Exactly solvable pieces for the spin-1/2 Heisenberg model on the triangle-decorated fluorite net, J = (1/2, 1, −1)

Spins 1/2 sit on the infinite fluorite net with an extra site joined to both ends of every bond. Its 3D cell has eleven sites (A, B1, B2, C1 to C8), and B1(1,0,0) is B1 shifted by (1,0,0) cells. Each cell's 24 bonds form three symmetry classes:
class 1, J₁ = 1/2: A–B1, A–B1(1,0,0), A–B1(0,1,0), A–B1(0,0,−1), A–B2, A–B2(−1,0,0), A–B2(0,−1,0), A–B2(0,0,1) (original bonds, making a connected net)
class 2, J₂ = 1: A–C1, A–C2, A–C3(0,0,−1), A–C4, A–C5, A–C6, A–C7, A–C8 (making eight-arm stars)
class 3, J₃ = −1: B1–C2(−1,0,0), B1–C3, B1–C5(0,−1,0), B1–C8, B2–C1(1,0,0), B2–C4(0,1,0), B2–C6, B2–C7(0,0,−1) (making four-arm stars)
H = Σ J Sᵢ·Sⱼ counts each bond once, with ħ = 1. Bound the ground-state energy per site, e.

Decimal bounds are rounded outwards (lower ones down, upper ones up). Gaps and percentages come from the printed numbers.

Let cₖ be the mean of ⟨S·S⟩ over class k. The classes have 8/11, 8/11 and 8/11 bonds per site, so e = (4/11)c₁ + (8/11)c₂ − (8/11)c₃. An operator inequality on a small piece, averaged over its symmetry copies, constrains c₁, c₂ and c₃ in any state. Minimizing e under such constraints gives a lower bound. A piece's sites are numbered as listed, and a sum of spins shares its letter with its quantum number.

Single bonds allow −3/4 ≤ c₁, c₂, c₃ ≤ 1/4, so e ≥ −1, with the optimum c = (−3/4, −3/4, 1/4).

Stars.
(a) On the eight-arm star {A, C1, C2, C4, C5, C6, C7, C8, C3(0,0,−1)}, K = S₂+…+S₉ and T = S₁+K give S₁·K = (1/2)T(T+1) − (1/2)K(K+1) − 3/8, with minimum −5/2 at (K, T) = (4, 7/2) (next −2 at (3, 5/2), then −3/2 at (2, 3/2)). Its eight bonds of class 2 give 8c₂ ≥ −5/2, which the last optimum's −6 violates.
(b) On the 16-arm star {A, B1, B2, C1, C2, C4, C5, C6, C7, C8, B1(1,0,0), B1(0,1,0), B1(0,0,−1), B2(−1,0,0), B2(0,−1,0), B2(0,0,1), C3(0,0,−1)}, K = S₂+…+S₁₇ and T = S₁+K give S₁·K = (1/2)T(T+1) − (1/2)K(K+1) − 3/8, with minimum −9/2 at (K, T) = (8, 15/2) (next −4 at (7, 13/2), then −7/2 at (6, 11/2)). Its eight class-1 and eight class-2 bonds give 8c₁ + 8c₂ ≥ −9/2, which the last optimum's −12 violates.
By c₃ ≤ 1/4, (a) and (b), e = (8/11)(−c₃) + (1/22)(8c₂) + (1/22)(8c₁ + 8c₂) ≥ −2/11 − 5/44 − 9/44 = −1/2, now at c = (−1/4, −5/16, 1/4).

Simplices.
(c) On the triangle {A, B1, C8}, T = S₁+S₂+S₃ gives S₁·S₂ + S₁·S₃ + S₂·S₃ = (1/2)T(T+1) − 9/8, with minimum −3/4 at T = 1/2 (next 3/4 at 3/2). Its bonds 1–2 (class 1), 1–3 (class 2) and 2–3 (class 3) give c₁ + c₂ + c₃ ≥ −3/4, which the last optimum's −5/16 satisfies.
They gain nothing, as c = (−1/4, −5/16, 1/4) still satisfies the one inequality kept for these pieces.

Complete multipartite pieces.
(d) On the square {A, A(1,0,0), B2, B1(1,0,0)} (opposite corners first), K = S₁+S₂, L = S₃+S₄ and T = K+L give K·L = (1/2)T(T+1) − (1/2)L(L+1) − (1/2)K(K+1), with minimum −2 at (K, L, T) = (1, 1, 0) (next −1 at (1, 1, 1)). Its four bonds of class 1 give 4c₁ ≥ −2, which the last optimum's −1 satisfies.
They gain nothing, as c = (−1/4, −5/16, 1/4) still satisfies the one inequality kept for these pieces.

Pieces with weighted inner bonds gain nothing, as c = (−1/4, −5/16, 1/4) still satisfies all 15 inequalities kept for these pieces, which aren't listed here.

Trial states give upper bounds.
Put B1, B2, C1, C2, C3, C4, C5, C6, C7 and C8 down and A up in every cell. Then 8 of 8, 8 of 8 and 0 of 8 bonds are antiparallel, so c = (−1/4, −1/4, 1/4) and e ≤ −5/11 < −0.4545.
On each antiparallel bond, with i up and j down, now apply exp(−2iθ SˣᵢSʸⱼ), and write s = sin θ, u = cos θ. These gates commute, and a partner of spin S shortens a site's mean spin by u^(2S). Summing 2S over a site's partners gives m = 16 (A), 4 (B1, B2) and 1 (C1, C2, C3, C4, C5, C6, C7, C8). With g = uᵐ⁻¹, a gated bond's ⟨S·S⟩ is multiplied by gᵢgⱼ + s(gᵢ + gⱼ), and any other's by u^(2S) for each partner that its ends don't share:
  c₁ = −(1/4)u¹⁸ − (1/4)su³ − (1/4)su¹⁵
  c₂ = −(1/4)u¹⁵ − (1/4)s − (1/4)su¹⁵
  c₃ = (1/4)u³
At s = 0.1, c ≈ (−0.27619, −0.28003, 0.24626) and e ≤ −0.4831.

Each row keeps the pieces above it, except in the last column. Gaps run from the exact fractions above to the −0.4831 of the gated state, relative to its magnitude.
pieces added | inequalities kept for these pieces (the strongest for each left side) | e ≥ | gap | e ≥ from these and single bonds
single bonds | 6 | −1.0000 | 107% | −1.0000
stars | 10 | −0.5000 | 3.5% | −0.5000
simplices | 1 | −0.5000 | 3.5% | −0.8182
complete multipartite pieces | 1 | −0.5000 | 3.5% | −0.9091
pieces with weighted inner bonds | 15 | −0.5000 | 3.5% | −0.8182
The last column also rests on:
  2c₁ + 2c₂ + 2c₃ ≥ −3/2, from weights 1 (1–2, 1–3, 1–4, 1–5, 2–3, 4–5) on the bow tie {B1, A, C8, C3, A(0,0,1)}
  for simplices, e = (4/11)c₂ + (12/11)(−c₃) + (4/11)(c₁ + c₂ + c₃) ≥ −3/11 − 3/11 − 3/11 = −9/11
  for complete multipartite pieces, e = (8/11)c₂ + (8/11)(−c₃) + (1/11)(4c₁) ≥ −6/11 − 2/11 − 2/11 = −10/11
  for pieces with weighted inner bonds, e = (4/11)c₂ + (12/11)(−c₃) + (2/11)(2c₁ + 2c₂ + 2c₃) ≥ −3/11 − 3/11 − 3/11 = −9/11
Of the inequalities kept in all rows together, 22 aren't printed above, as no bound in the table needs them.

So −0.5000 ≤ e ≤ −0.4831. The gated state leaves slack 0.0037 in c₃ ≤ 1/4, 0.2598 in (a) and 0.0502 in (b). Multiplied by 8/11, 1/22 and 1/22, that is 16%, 70% and 14% of the gap of 0.0169. With e ≤ −0.4831, single bonds and the lettered inequalities force −0.297 ≤ c₁ ≤ −0.203; −0.313 ≤ c₂ ≤ −0.266; c₃ ≥ 0.226. Separable pairs have c₂ ≥ −1/4, so there are entangled bonds in class 2.

Varying J₁ alone also uses:
  8c₁ ≥ −5/2, from equal weights on the eight-arm star {A, B1, B2, B1(1,0,0), B1(0,1,0), B1(0,0,−1), B2(−1,0,0), B2(0,−1,0), B2(0,0,1)}
The bound is then a broken line:
J₁ | optimal c | e ≥
0 to 1 | (−1/4, −5/16, 1/4) | −9/22 − (2/11)J₁
1 to 2 | (−5/16, −1/4, 1/4) | −4/11 − (5/22)J₁